Certified correlations of the spin-½ XYZ J₁–J₂ chain

Each site n ∈ ℤ has a spin Sₙ of length ½ (ħ = 1), and

H = Σₙ [−SˣₙSˣₙ₊₁ − 0.5 SʸₙSʸₙ₊₁ − 0.4 SᶻₙSᶻₙ₊₁ + SˣₙSˣₙ₊₂ + 0.5 SʸₙSʸₙ₊₂ + 0.4 SᶻₙSᶻₙ₊₂].

Bound the mean of O = SʸₙSʸₙ₊₂, averaged over n, in every ground state, and then other correlations.

Bounds are rounded outwards (lower ones down, upper ones up). Widths come from the printed bounds.

The spectrum of O runs from −0.25 to 0.25. A matrix-product state of bond dimension χ = 48 has energy at most U = −0.3044 per site. A ground state of H is a trial state for H + tΣₙO, so if that operator's energy is at least L(t), then t⟨O⟩ ≥ L(t) − U.

For t = −1, that operator is the sum of the translates of

K = −0.5 Sˣ₁Sˣ₂ − 0.5 Sˣ₂Sˣ₃ − 0.25 Sʸ₁Sʸ₂ − 0.25 Sʸ₂Sʸ₃ − 0.2 Sᶻ₁Sᶻ₂ − 0.2 Sᶻ₂Sᶻ₃ + Sˣ₁Sˣ₃ − 0.5 Sʸ₁Sʸ₃ + 0.4 Sᶻ₁Sᶻ₃.

The sectors of K begin at −0.3204 for even parity under Π(−1)^(s − m) and −0.3204 for odd. The lowest is a root of 800λ³ − 180λ² − 171λ − 10. So ⟨O⟩ ≤ (−0.321 + 0.3044)/(−1) ≤ 0.017.

Averaged over translations, any state's density matrix on S₁…S₇ has equal marginals on its first and last six spins. Minimizing the energy over all such matrices, at round values of t picked with hindsight from the optimization below, gives:

t | L(t) | ⟨O⟩
−1 | −0.281 | ≤ −0.023
−0.5 | −0.275 | ≤ −0.058
−0.2 | −0.3051 | ≤ 0.004
0.5 | −0.412 | ≥ −0.216
1 | −0.506 | ≥ −0.202
2 | −0.717 | ≥ −0.207

With t optimized for each side, and shown rounded, the interval closes as follows. Each row rests on separate certificates, which are not printed. At infinite t, H drops out, which leaves a bound on O alone, such as an end of its spectrum. Widths are fractions of the operator's spectral range.

cluster | L(0) | best t (lower, upper) | ⟨O⟩ | width | time
S₁S₂S₃ | −0.47501 | ∞, −0.809 | −0.25 to −0.039 | 42% | 0.04 s
S₁…S₄ | −0.47501 | ∞, −0.809 | −0.25 to −0.039 | 42% | 0.05 s
S₁…S₅ | −0.338 | 1.254, −0.634 | −0.204 to −0.058 | 29% | 0.07 s
S₁…S₆ | −0.337 | 1.24, −0.64 | −0.204 to −0.059 | 29% | 0.1 s
S₁…S₇ | −0.332 | 1.094, −0.59 | −0.201 to −0.062 | 28% | 0.6 s

Without any U, S₁…S₇ allows −0.25 to 0.25; with U = −0.24999 (χ = 1), −0.232 to 0.014; with U = −0.278 (χ = 2), −0.220 to −0.022; with U = −0.3011 (χ = 4), −0.204 to −0.057.

The same method bounds other means. The last two columns, from the density matrix that gives L(0) and from the trial state, are uncertified.

operator | spectral range | proved on S₁…S₇ | width | at L(0) | trial state
SˣₙSˣₙ₊₁ | 0.5 | −0.016 to 0.040 | 11% | 0.004 | 0.009
SʸₙSʸₙ₊₁ | 0.5 | −0.029 to 0.045 | 15% | 0.006 | 0.009
SᶻₙSᶻₙ₊₁ | 0.5 | −0.034 to 0.043 | 15% | 0.004 | 0.005
SˣₙSˣₙ₊₂ | 0.5 | −0.241 to −0.125 | 23% | −0.197 | −0.192
SʸₙSʸₙ₊₂ | 0.5 | −0.201 to −0.062 | 28% | −0.142 | −0.109
SᶻₙSᶻₙ₊₂ | 0.5 | −0.196 to −0.062 | 27% | −0.138 | −0.106
SˣₙSˣₙ₊₃ | 0.5 | −0.095 to 0.030 | 25% | −0.004 | −0.021
SᶻₙSᶻₙ₊₃ | 0.5 | −0.059 to 0.045 | 21% | −0.005 | −0.008
SʸₙSʸₙ₊₃ | 0.5 | −0.065 to 0.042 | 21% | −0.006 | −0.012

The signs of ⟨SˣₙSˣₙ₊₁⟩, ⟨SʸₙSʸₙ₊₁⟩, ⟨SᶻₙSᶻₙ₊₁⟩, ⟨SˣₙSˣₙ₊₃⟩, ⟨SᶻₙSᶻₙ₊₃⟩ and ⟨SʸₙSʸₙ₊₃⟩ stay open.